A ring of 12 squares around 1/10 of a flux quantum

A B C D
E ○ F ·
G H I ·
J K L ·

A flux f = 1/10 threads the hole ○, and the lettered unit squares are field-free, with Neumann walls. Bound the lowest eigenvalue λ₁ of the continuum magnetic Laplacian.

Bounds, including those on the difference between two levels, are rounded outwards (lower ones down, upper ones up). Gaps and that difference come from the printed bounds.

For an upper bound, let ψ have constant modulus, and let its phase change only across the strips from the hole to the outside: B, E and F of length 1; HK of length 2. They add like resistors, to Σ1/length = 7/2, so λ₁ ≤ (π/5)²/(12×7/2) ≤ 0.00940.

From below, split ψ into its means on the squares and a remainder, which costs at least π². That gives 1/λ₁ ≤ 1/a + 1/π², where a is the lowest level of the squares' graph Laplacian, with the phase π/5 on GH and JK. Less 0.00447, that matrix has these Gaussian pivots:

square | neighbours | diagonal | pivot
A | B E | 1.99553 | 1.996
B | A C | 1.99553 | 1.494
C | B D F | 2.99553 | 2.326
D | C | 0.99553 | 0.566
E | A G | 1.99553 | 1.241
F | C I | 1.99553 | 1.187
G | E H J | 2.99553 | 2.155
H | G I K | 2.99553 | 2.531
I | F H L | 2.99553 | 1.691
J | G K | 1.99553 | 1.405
K | H J L | 2.99553 | 1.386
L | I K | 1.99553 | 2.4×10⁻⁵

All 12 are positive, so a > 0.00447 and λ₁ ≥ 0.00446. On Crouzeix–Raviart triangles of diameter h:

h | edges | Liu's bound | linear Ritz | gap/Ritz | time
1 | 82 | 0.00500 | 0.00652 | 23% | 10 ms
1/2 | 308 | 0.00536 | 0.00598 | 10% | 20 ms
1/4 | 1192 | 0.00552 | 0.00578 | 4.5% | 30 ms
1/8 | 4688 | 0.005596 | 0.005694 | 1.7% | 0.2 s

Given Liu's bound on a higher level, Lehmann–Goerisch with quartic elements encloses two.

f | graph bound | given | λ₁ | λ₂ | strips' bound
1/12 | 0.00309 | λ₃ ≥ 0.669 | 0.003923 to 0.003925 | 0.3679 to 0.3680 | π²/1512 ≤ 0.00653
1/10 | 0.00446 | λ₃ ≥ 0.673 | 0.005644 to 0.005645 | 0.3623 to 0.3624 | π²/1050 ≤ 0.00940
1/6 | 0.0122 | λ₃ ≥ 0.695 | 0.01557 to 0.01558 | 0.3337 to 0.3338 | π²/378 ≤ 0.0262
1/4 | 0.0273 | λ₃ ≥ 0.726 | 0.03451 to 0.03452 | 0.2893 to 0.2894 | π²/168 ≤ 0.0588
1/3 | 0.0473 | λ₃ ≥ 0.753 | 0.05975 to 0.05976 | 0.2425 to 0.2426 | 2π²/189 ≤ 0.105
5/12 | 0.0700 | λ₃ ≥ 0.771 | 0.08825 to 0.08826 | 0.1999 to 0.2000 | 25π²/1512 ≤ 0.164
1/2 | 0.0841 | λ₃ ≥ 0.777 | 0.1056 to 0.1057 | 0.1777 to 0.1778 | π²/42 ≤ 0.235

At f = 1/2 they avoid crossing by 0.0720 to 0.0722, and the lower quartic state has these probabilities, in percent and uncertified:

 0.8  0.5  3.3  4.7
 4.3    ○  7.2    ·
10.6 12.4 12.3    ·
14.1 14.7 15.1    ·